The scattering parameter of the tail 1/r⁶ + 4/r⁸ outside a hard core in two dimensions, |m| = 1, bounded by its Born series

In the continuum in two dimensions, H = −∇² + g v(r) (ħ = 1, mass ½), with v(r) = 1/r⁶ + 4/r⁸ outside a hard core at r = 1, where the wavefunction vanishes. At zero energy and |m| = 1 the radial function R approaches r − a/r. How tightly do N Born terms confine a at g = 150 and g = −7.7, and what changes with v divided by r²?

Bounds are rounded outwards (lower ones down, upper ones up), as is the limit on the eigenvalues x, but coefficients in formulas go to the nearest. Percentages, except shares of μ, come from the printed numbers.

Expand r R = Σ(−g)ⁿfₙ from the free solution f₀ = r² − 1. Later orders are bounded and solve −fₙ₊₁″ + fₙ₊₁′/r = v fₙ with fₙ₊₁(1) = 0. Then a = 1 + m₀g − m₁g² + m₂g³ − …, with mₙ = fₙ₊₁(∞).

v f₀ = 1/r⁴ + 3/r⁶ − 4/r⁸
f₁ = 1/6 − 1/(8r²) − 1/(8r⁴) + 1/(12r⁶)
m₀ = 1/6 ≈ 0.1666667
v f₁ = 1/(6r⁶) + 13/(24r⁸) − 5/(8r¹⁰) − 5/(12r¹²) + 1/(3r¹⁴)
f₂ = 1/112 − 1/(144r⁴) − 13/(1152r⁶) + 1/(128r⁸) + 1/(288r¹⁰) − 1/(504r¹²)
m₁ = 1/112 ≈ 0.008928571
v f₂ = 1/(112r⁶) + 1/(28r⁸) − 1/(144r¹⁰) − 5/(128r¹²) − 43/(1152r¹⁴) + 5/(144r¹⁶) + 1/(84r¹⁸) − 1/(126r²⁰)
f₃ = 17/25920 − 1/(2688r⁴) − 1/(1344r⁶) + 1/(11520r⁸) + 1/(3072r¹⁰) + 43/(193536r¹²) − 5/(32256r¹⁴) − 1/(24192r¹⁶) + 1/(45360r¹⁸)
m₂ = 17/25920 ≈ 0.0006558642
v f₃ = 17/(25920r⁶) + 17/(6480r⁸) − 1/(2688r¹⁰) − 1/(448r¹²) − 233/(80640r¹⁴) + 31/(46080r¹⁶) + 295/(193536r¹⁸) + 71/(96768r²⁰) − 1/(1512r²²) − 13/(90720r²⁴) + 1/(11340r²⁶)
f₄ = 18247/363242880 − 17/(622080r⁴) − 17/(311040r⁶) + 1/(215040r⁸) + 1/(53760r¹⁰) + 233/(13547520r¹²) − 31/(10321920r¹⁴) − 295/(55738368r¹⁶) − 71/(34836480r¹⁸) + 1/(665280r²⁰) + 13/(47900160r²²) − 1/(7076160r²⁴)
m₃ = 18247/363242880 ≈ 0.00005023361
m₄ = 25367/6538371840, m₅ ≈ 3.002035×10⁻⁷, m₆ ≈ 2.323920×10⁻⁸

These are moments of a positive measure μ on the eigenvalues x of the Birman–Schwinger kernel K = √v (−∇²)⁻¹ √v, and a − 1 = ∫ g dμ/(1 + gx). Here Tr K = 1/8 = 0.125 and Tr K² = 13/2016 ≈ 0.0064484, which exceeds each x², so 0 < x < 1/12.4. For g > −12.4, Jensen's inequality for dμ shows that 1 + (g/6)/(1 + 3g/56) is below a for repulsion and above it for attraction. For x dμ it gives a ≤ 1 + g/6 − (g²/112)/(1 + 119g/1620). For (1 − 12.4x)dμ, whose mean is (m₁ − 12.4m₂)/(m₀ − 12.4m₁) = 361/25380, it gives a ≥ 1 + (99405g/1463252)/(1 + 361g/25380) + 0.0987324g/(1 + 5g/62). With m₀m₂ − m₁² = 451/15240960, m₀m₃ − m₁m₂ = 21937/8717829120 and m₁m₃ − m₂² ≈ 1.8357×10⁻⁸, the two-point Gauss rule sharpens the first formula to 1 + (g/6 + 0.00524416g²)/(1 + 21937g/257972 + 0.000620334g²). Decimals are shown rounded, while these formulas, the Born sums and the bounds use unrounded ones. The tables use such rules for N moments, fixing nodes at the ends of the range as needed (Radau, Lobatto), and gaps are relative to a − 1 as found by direct integration.

At g = 150 the series diverges, its radius being below m₀/m₁ ≈ 18.67:
N | Born sum | lower | upper | gap
1 | 26.00 | 2.90 | 26.0 | 392%
2 | −174.9 | 3.76 | 10.67 | 117%
3 | 2039 | 5.38 | 9.29 | 66%
4 | −23390 | 6.15 | 8.37 | 38%
5 | 271200 | 6.29 | 7.17 | 15%
6 | −3148000 | 6.820 | 7.12 | 5.1%
7 | 3.656×10⁷ | 6.830 | 6.912 | 1.4%
Direct integration (uncertified) gives 6.894, so the upper bound has 66% of the slack at N = 4.

At g = −7.7 the sector has no bound state, since 7.7 < 12.4:
N | Born sum | lower | upper | gap
1 | −0.2833 | −2.39 | −0.28 | 83%
2 | −0.8127 | −1.68 | −1.18 | 20%
3 | −1.112 | −1.594 | −1.502 | 3.6%
4 | −1.289 | −1.567 | −1.5455 | 0.84%
5 | −1.394 | −1.5519 | −1.54851 | 0.13%
6 | −1.456 | −1.54884 | −1.5486466 | 0.0076%
Direct integration (uncertified) gives −1.5486506, so the four-term sum misses by 10% and the Gauss rule by 0.12%.

With v divided by r²:
v f₀ = 1/r⁶ + 3/r⁸ − 4/r¹⁰
f₁ = 13/240 − 1/(24r⁴) − 1/(16r⁶) + 1/(20r⁸)
m₀ = 13/240 ≈ 0.05416667
v f₁ = 13/(240r⁸) + 13/(60r¹⁰) − 1/(24r¹²) − 11/(48r¹⁴) − 1/(5r¹⁶) + 1/(5r¹⁸)
f₂ = 37/19200 − 13/(11520r⁶) − 13/(4800r⁸) + 1/(2880r¹⁰) + 11/(8064r¹²) + 1/(1120r¹⁴) − 1/(1440r¹⁶)
m₁ = 37/19200 ≈ 0.001927083
m₂ ≈ 0.00008420691, m₃ ≈ 3.788976×10⁻⁶
Now Tr K = 17/240 ≈ 0.070833 and Tr K² = 883/403200 ≈ 0.0021900, so 0 < x < 1/21. For g > −21, 1 + 0.0181036g/(1 + 0.0115885g) + 0.0360631g/(1 + g/21) ≤ a ≤ 1 + 13g/240 − (37g²/19200)/(1 + 0.0436966g). At g = 150 that is 2.65 ≤ a ≤ 3.39, around the integrated 2.951, a gap of 38% instead of 66%. The Gauss rule 1 + (13g/240 + 0.000818614g²)/(1 + 0.0506898g + 0.000248798g²) gives a ≥ 2.869. Numerically, the largest x is 1/22.06 instead of 1/12.92, and its share of μ 75% instead of 65%.